Ising model on the fcc lattice, with J₁, J₂, J₄, J₅ and h

The infinite fcc lattice consists of the integer points (x, y, z) with x + y + z even, with metric R² = x² + y² + z². Each site has a spin σ = ±1, and H = Σ J σᵢσⱼ − Σ h σᵢ, counting each pair once, with couplings labelled by symmetry class.

class | R² | example | pairs per site
1 | 2 | (0,0,0) to (1,1,0) | 6
2 | 4 | (0,0,0) to (2,0,0) | 3
4 | 8 | (0,0,0) to (2,2,0) | 6
5 | 10 | (0,0,0) to (3,1,0) | 12

Bound the ground-state energy per site, E₀, for (J₁, J₂, J₄, J₅, h) = (3, −1, −1, 1, 29), (10, 10, −3, 9, 202), (3, −3, 2, −3, 1) and (3, 3, 2, −1, 6).

With spatial averages M = ⟨σ⟩ and C = ⟨σᵢσⱼ⟩, the energy per site is E = 6J₁C₁ + 3J₂C₂ + 6J₄C₄ + 12J₅C₅ − hM. An inequality that holds in every state of a small cluster can be averaged over all the cluster's symmetry images. That makes it a linear constraint on these moments in any configuration, periodic or not. Below, a, b, c, … are the values on a cluster's sites, in order, and brackets give the classes of their pairs. Each step adds a constraint that the last optimum violates, and minimizes E again. The steps were picked from a wider search, with the final certificate known.

For (3, −1, −1, 1, 29), E = −29M + 18C₁ − 3C₂ − 6C₄ + 12C₅. Term by term, E ≥ −68 at the moments (M, C₁, C₂, C₄, C₅) = (1, −1, 1, 1, −1).
On the pair a (0,0,0), b (1,1,0) [in class 1], L₁ = ⟨(1−a)(1−b)⟩ = 1 − 2M + C₁ ≥ 0. It was −2 at the last optimum; now linear programming gives E ≥ −39 at (0, −1, 1, 1, −1).
On the triangle a (0,0,0), b (3,1,0), c (0,1,1) [ac in class 1; ab, bc in 5], ⟨(a+b+c)²⟩ = 3 + 2C₁ + 4C₅ ≥ 1, as the sum is odd, so L₂ = 1 + C₁ + 2C₅ ≥ 0. It was −2; now E ≥ −32 at (1, 1, 1, 1, −1).
On (0,0,0), (3,1,0) [in class 5], L₃ = ⟨(1−a)(1−b)⟩ = 1 − 2M + C₅ ≥ 0. It was −2; now E ≥ −86/3 at (1/3, −1/3, 1, 1, −1/3).
On the tetrahedron a (0,0,0), b (3,1,0), c (3,0,1), d (0,1,1) [ad, bc in 1; ab, ac, bd, cd in 5], ⟨(a+b+c+d−1)²⟩ = 5 − 8M + 4C₁ + 8C₅ ≥ 1, so L₄ = 1 − 2M + C₁ + 2C₅ ≥ 0. It was −2/3; now E ≥ −27 at (0, −1, 1, 1, 0).
On (1,−1,0), (0,0,0), (3,1,0) [ab in 1; ac in 4; bc in 5], (a+b−c)² ≥ 1 gives L₅ = 1 + C₁ − C₄ − C₅ ≥ 0. It was −1; now E ≥ −47/2 at (1/2, 0, 1, 1, 0).
The certificate is E + 47/2 = (27/4)L₁ + (31/4)L₄ + (7/2)L₅ + 3(1 − C₂) + (5/2)(1 − C₄), in which no term is negative. From above, a search of periodic cells suggests σ = −1 only at (0,0,0), with periods (2,0,0), (0,2,0), (0,0,2) (4-site cell, L1₂ order). Per cell 12 of 24, 0 of 12, 0 of 24 and 24 of 48 pairs are antiparallel, which matches the optimum, so E₀ = −47/2.
Relative to the ordering energy (a uniformly random configuration’s energy minus this one’s), 47/2, the gap went 189%, 66%, 36%, 22%, 15%, 0, and dropping one constraint reopens it to 36% (L₁), 22% (L₄) or 15% (L₅). For general couplings the multipliers are (3h − 12J₁ − 24J₅)/4 on L₁, (12J₁ + 24J₅ − h)/4 on L₄, (12J₁ − h)/2 on L₅, −3J₂ on (1 − C₂) and (h − 12J₁ − 12J₄)/2 on (1 − C₄). Varying h alone, the proof holds for 24 ≤ h ≤ 36.

For (10, 10, −3, 9, 202), E = −202M + 60C₁ + 30C₂ − 18C₄ + 108C₅. With L₁ to L₅, E ≥ −149 at (1/2, 0, −1, 1, 0).
On (0,0,0), (2,0,0) [in class 2], L₆ = ⟨(1−a)(1−b)⟩ = 1 − 2M + C₂ ≥ 0. It was −1; now E ≥ −119 at (1/2, 0, 0, 1, 0).
On a (1,0,−1), b (0,0,0), c (2,0,0), d (1,1,0), e (1,3,0), f (1,0,1) [ab, ac, ad, bd, bf, cd, cf, df in 1; af, bc, de in 2; ae, be, ce, ef in 5], ⟨(a+b+c+d+2e+f−2)²⟩ = 13 − 28M + 16C₁ + 8C₂ + 16C₅ ≥ 1, so L₇ = 3 − 7M + 4C₁ + 2C₂ + 4C₅ ≥ 0. It was −1/2; now E ≥ −1450/13 at (7/13, 1/13, 1/13, 1, 1/13).
On a (1,0,−1), b (0,0,0), c (2,0,0), d (1,3,0), e (−1,0,1), f (1,0,1), g (0,3,1), k (0,0,2), add these lines, whose means follow the arrows:
  −3(a + c + e + k) − 6(b + d + f + g) → −36M
  2(bf + dg) + ab + be + cf + fk → 8C₁
  af + bc + bk + ef → 4C₂
  −2(ae + ck) → −4C₄
  2(ad + bd + bg + cd + df + eg + fg + gk) + ak + ce → 18C₅
Over 2⁸ states the least sum is −18, so L₈ = 9 − 18M + 4C₁ + 2C₂ − 2C₄ + 9C₅ ≥ 0. It was −20/13; now E ≥ −1918/19 at (1/19, 9/19, −17/19, 1, −13/19).
On the sites of L₅, (b+c−a)² ≥ 1 gives L₉ = 1 − C₁ − C₄ + C₅ ≥ 0. It was −22/19; now E ≥ −298/3 at (1/3, 1/3, −1/3, 1/3, −1/3).
The certificate is E + 298/3 = (19/9)L₃ + (16/9)L₄ + (62/9)L₇ + (73/9)L₈ + (16/9)L₉. Take σ = −1 only where x + y − z ≡ 0 mod 3 (3-site cell). Per cell 6 of 18, 6 of 9, 6 of 18 and 24 of 36 pairs are antiparallel, which matches the optimum, so E₀ = −298/3.
Relative to the ordering energy, 298/3, the gap went 50%, 20%, 12%, 1.6%, 0, and dropping one constraint reopens it to 0.83% (L₄), 8.5% (L₇), 12% (L₈) or 1.6% (L₉). Dropping just L₃ costs nothing. As M = 1/3 − (1/9)L₃ + (2/9)L₄ + (1/9)L₇ − (1/9)L₈ + (2/9)L₉, any configuration within ε of E₀ has 1/3 − (1/19)ε ≤ M ≤ 1/3 + (1/8)ε.

For (3, −3, 2, −3, 1), E = −M + 18C₁ − 9C₂ + 12C₄ − 36C₅. With L₁ to L₉, E ≥ −75 at (0, −1, 1, −1, 1).
On (0,0,0), (3,1,0), (1,3,0) [bc in 4; ab, ac in 5], (b+c−a)² ≥ 1 gives L₁₀ = 1 + C₄ − 2C₅ ≥ 0. It was −2; now E ≥ −43 at (0, −1, 1, −1/3, 1/3).
On a (0,−1,−1), b (0,0,0), c (3,1,0), d (0,2,0), e (3,0,1), f (0,1,1), g (0,0,2), add:
  bf + ce + df + fg − ab → 3C₁
  bd + bg → 2C₂
  dg − af → 0, in class 4
  −(ad + ag + bc + be + cd + cf + ef + eg) → −8C₅
  ac + ae − (cg + de) → 0, in a further class 7, with R² = 14
Over 2⁷ states the least sum is −3, so L₁₁ = 3 + 3C₁ + 2C₂ − 8C₅ ≥ 0. It was −2/3; now E ≥ −42 at (0, −1, 1, −1/2, 1/4).
On (0,0,0), (2,0,0), (0,2,0) [ab, ac in 2; bc in 4], (b+c−a)² ≥ 1 gives L₁₂ = 1 − 2C₂ + C₄ ≥ 0. It was −3/2; now E ≥ −209/7 at (−1/7, −1, 0, −1, 0).
On a (1,0,−1), b (0,1,−1), c (1,−1,0), d (0,0,0), e (2,0,0), f (−1,1,0), g (0,2,0), k (0,−1,1), l (−1,0,1), m (0,0,2) [ab, ac, ad, ae, bd, bf, bg, cd, ce, ck, df, dk, dl, fg, fl, kl, km, lm in 1; de, dg, dm in 2; af, ag, ak, bc, be, bl, cl, cm, ek, fk, fm, gl in a further class 3, with R² = 6; al, bk, cf, eg, em, gm in 4; am, bm, cg, ef, el, gk in 5], ⟨(a+b+c+d−e+f−g+k+l−m−1)²⟩ = 11 − 8M + 12C₁ − 6C₂ + 12C₄ − 12C₅ ≥ 1, so L₁₃ = 5 − 4M + 6C₁ − 3C₂ + 6C₄ − 6C₅ ≥ 0. It was −45/7; now E ≥ −133/5 at (−1, −1, 2/5, −1/5, 1/10).
On a (0,−2,0), b (1,−1,0), c (−2,0,0), d (0,0,0), e (2,0,0), f (1,1,0), g (0,2,0), k (1,0,1), l (0,0,2), add:
  2(bk + ek + fk + kl) + ab + bd + df + fg → 12C₁
  −4(cd + de + dl) − 5(ad + dg) → −22C₂
  2(ac + ae + al + cg + eg + el + gl) → 14C₄
  −2(af + bc + bg + cf) − 4ck → −12C₅
Over 2⁹ states the least sum is −16, so L₁₄ = 8 + 6C₁ − 11C₂ + 7C₄ − 6C₅ ≥ 0. It was −22/5; now E ≥ −22 at (1/3, 1/9, 5/9, 1/9, 5/9).
The certificate is E + 22 = (3/2)L₁₀ + 3L₁₁ + (1/4)L₁₂ + (1/4)L₁₃ + (5/4)L₁₄. Take σ = −1 only where z ≡ 0 mod 3 (3-site cell). Per cell 8 of 18, 2 of 9, 8 of 18 and 8 of 36 pairs are antiparallel, which matches the optimum, so E₀ = −22.
Relative to the ordering energy, 22, the gap went 241%, 95%, 91%, 36%, 21%, 0, and dropping one constraint reopens it to 6.8% (L₁₀), 39% (L₁₁), 0.16% (L₁₂), 4.0% (L₁₃) or 21% (L₁₄). The simpler choice of σ = +1 everywhere has moments (1, 1, 1, 1, 1), so the certificate's nonzero terms are L₁₃ = 4 and L₁₄ = 4, and it lies (1/4)·4 + (5/4)·4 = 6 above the lower bound.

For (3, 3, 2, −1, 6), E = −6M + 18C₁ + 9C₂ + 12C₄ − 12C₅. With L₁ to L₁₄, E ≥ −30 at (−5/14, −5/7, −1, −1, −1/7).
On the regular tetrahedron a (0,0,0), b (2,2,0), c (2,0,2), d (0,2,2) [all pairs in class 4], ⟨(a+b+c+d−1)²⟩ = 5 − 8M + 12C₄ ≥ 1, so L₁₅ = 1 − 2M + 3C₄ ≥ 0. It was −9/7; now E ≥ −183/7 at (−1, −5/7, −1, −1, −1/7).
On a (1,0,−1), b (0,1,−1), c (2,1,−1), d (1,2,−1), e (1,−1,0), f (0,0,0), g (2,0,0), k (−1,1,0), l (1,1,0), m (0,2,0), o (2,2,0), p (1,0,1), r (0,1,1), s (2,1,1), t (1,2,1), add:
  −(a + b + c + d + f + g + m + o + p + r + s + t) − 2l → −14M
  2(al + bl + cl + dl + fl + gl + lm + lo + lp + lr + ls + lt) + ab + ac + af + ag + bd + bf + bm + cd + cg + co + dm + do + fp + fr + gp + gs + mr + mt + os + ot + pr + ps + rt + st → 48C₁
  4(ad + ap + bc + br + cs + dt + pt + rs) + fg + fm + go + mo → 36C₂
  4(at + bs + cr + dp) + fo + gm → 18C₄
  am + ao + ar + as + bg + bo + bp + bt + cf + cm + cp + ct + df + dg + dr + ds + fs + ft + gr + gt + mp + ms + op + or − 3(ak + be + ce + dk + er + es + kp + kt) → 0, in class 3
Over 2¹⁵ states the least sum is −20, so L₁₆ = 10 − 7M + 24C₁ + 18C₂ + 9C₄ ≥ 0. It was −190/7; now E ≥ −219/17 at (−355/663, −803/1989, 9/221, −353/663, 155/663).
On a (0,0,0), b (2,0,0), c (−1,1,0), d (1,1,0), e (0,2,0), f (2,2,0), g (−1,0,1), k (1,0,1), l (0,1,1), m (2,1,1), o (−1,2,1), p (1,2,1), r (0,0,2), s (2,0,2), t (−1,1,2), u (1,1,2), v (0,2,2), w (2,2,2), add:
  −(b + c + d + f + g + k + o + p + s + t + u + w) − 2(a + e + l + r + v) → −22M
  3(dl + kl + lp + lu) + 2(al + cl + dk + dp + el + gl + ku + lo + lr + lt + lv + pu) + ac + ad + ag + ak + ce + cg + co + de + dm + eo + ep + gr + gt + km + kr + mp + mu + ot + ov + pv + rt + ru + tv + uv → 60C₁
  2(ae + ar + ev + rv) + ab + bf + bs + cd + ct + du + ef + fw + gk + go + kp + op + rs + sw + tu + vw → 24C₂
  2(av + er) + af + as + be + br + bw + cu + dt + ew + fs + fv + gp + ko + rw + sv → 18C₄
  ao + at + ck + cp + cr + cv + dg + do + eg + et + gu + gv + kt + or + ou + pt − (am + bl + bp + bu + ds + dw + em + fk + fl + fu + kw + ls + lw + mr + mv + ps) → 0, in class 3
Over 2¹⁸ states the least sum is −20, so L₁₇ = 10 − 11M + 30C₁ + 12C₂ + 9C₄ ≥ 0. It was −116/221; now E ≥ −901/71 at (−189/355, −353/1065, 5/213, −733/1065, 166/1065).
On a (0,0,−2), b (0,−1,−1), c (−1,0,−1), d (1,0,−1), e (0,1,−1), f (0,−2,0), g (−1,−1,0), k (1,−1,0), l (−2,0,0), m (0,0,0), o (2,0,0), p (−1,1,0), r (1,1,0), s (0,2,0), t (0,−1,1), u (−1,0,1), v (1,0,1), w (0,1,1), β (0,0,2), add:
  2(bm + cm + dm + em + gm + km + mp + mr + mt + mu + mv + mw) + ab + ac + ad + ae + bc + bd + bf + bg + bk + ce + cg + cl + cp + de + dk + do + dr + ep + er + es + fg + fk + ft + gl + gt + gu + ko + kt + kv + lp + lu + or + ov + ps + pu + pw + rs + rv + rw + sw + tu + tv + tβ + uw + uβ + vw + vβ + wβ → 72C₁
  2(am + fm + lm + mo + ms + mβ) + be + bt + cd + cu + dv + ew + gk + gp + kr + pr + tw + uv → 24C₂
  2(af + al + ao + as + fl + fo + fβ + ls + lβ + os + oβ + sβ) → 24C₄
  −(at + au + av + aw + bs + bβ + co + cβ + dl + dβ + ef + eβ + fp + fr + fw + go + gs + kl + ks + lr + lv + op + ou + st) → −24C₅
Over 2¹⁹ states the least sum is −24, so L₁₈ = 1 + 3C₁ + C₂ + C₄ − C₅ ≥ 0. It was −868/1065; now E ≥ −4415/407 at (91/407, −119/1221, −301/1221, −75/407, 338/1221).
On a cluster of 19 sites, optimized weights (not listed), checked on all 2¹⁹ states, give L₁₉ = 3 − M + 6C₁ + 3C₂ + 3C₄ − 6C₅ ≥ 0. It was −310/407; now E ≥ −745/79 at (7/79, −11/79, −47/237, −65/237, 26/237).
The certificate is E + 745/79 = (108/79)L₁₅ + (8/79)L₁₆ + (5/79)L₁₇ + (66/79)L₁₈ + (147/79)L₁₉. Take σ = −1 only at (1,0,−5), (1,1,−2), (0,1,−1), (−4,0,0), (0,0,0), (2,0,0), (−1,1,0), (3,1,0), (−4,2,0), (−5,0,1), (−1,0,1), (−2,1,1), (2,1,1), (1,2,1), (1,1,2), (3,0,3), (0,1,3), (2,0,4), (3,1,4), (1,0,5), (0,0,6), (3,1,6), (0,1,7), (2,1,7), with periods (2,2,−2), (−2,2,2), (7,2,7) (56-site cell). Per cell 184 of 336, 104 of 168, 208 of 336 and 304 of 672 pairs are antiparallel, and the moments are (1/7, −2/21, −5/21, −5/21, 2/21), so −745/79 ≤ E₀ ≤ −61/7. The gap, (8/79)·(2/7) + (5/79)·(4/7) + (66/79)·(1/7) + (147/79)·(2/7) = 396/553, comes from L₁₆ = 2/7, L₁₇ = 4/7, L₁₈ = 1/7 and L₁₉ = 2/7. The search did not close it.
Relative to the ordering energy, 61/7, the gap went 244%, 200%, 48%, 46%, 24%, 8.2%, and dropping one constraint widens it to 38% (L₁₅), 17% (L₁₆), 10% (L₁₇), 15% (L₁₈) or 24% (L₁₉). The simpler choice of σ = −1 only where 3y + 4z ≡ 0, 1, 2, 3, 5, 10 mod 12 (12-site cell) has moments (0, −1/9, −1/9, −1/3, 1/9), so the certificate's nonzero terms are L₁₆ = 7/3, L₁₇ = 7/3, L₁₈ = 1/9 and L₁₉ = 1/3, and it lies (8/79)·(7/3) + (5/79)·(7/3) + (66/79)·(1/9) + (147/79)·(1/3) = 260/237 above the lower bound.

The searches whose results were kept took 8 s.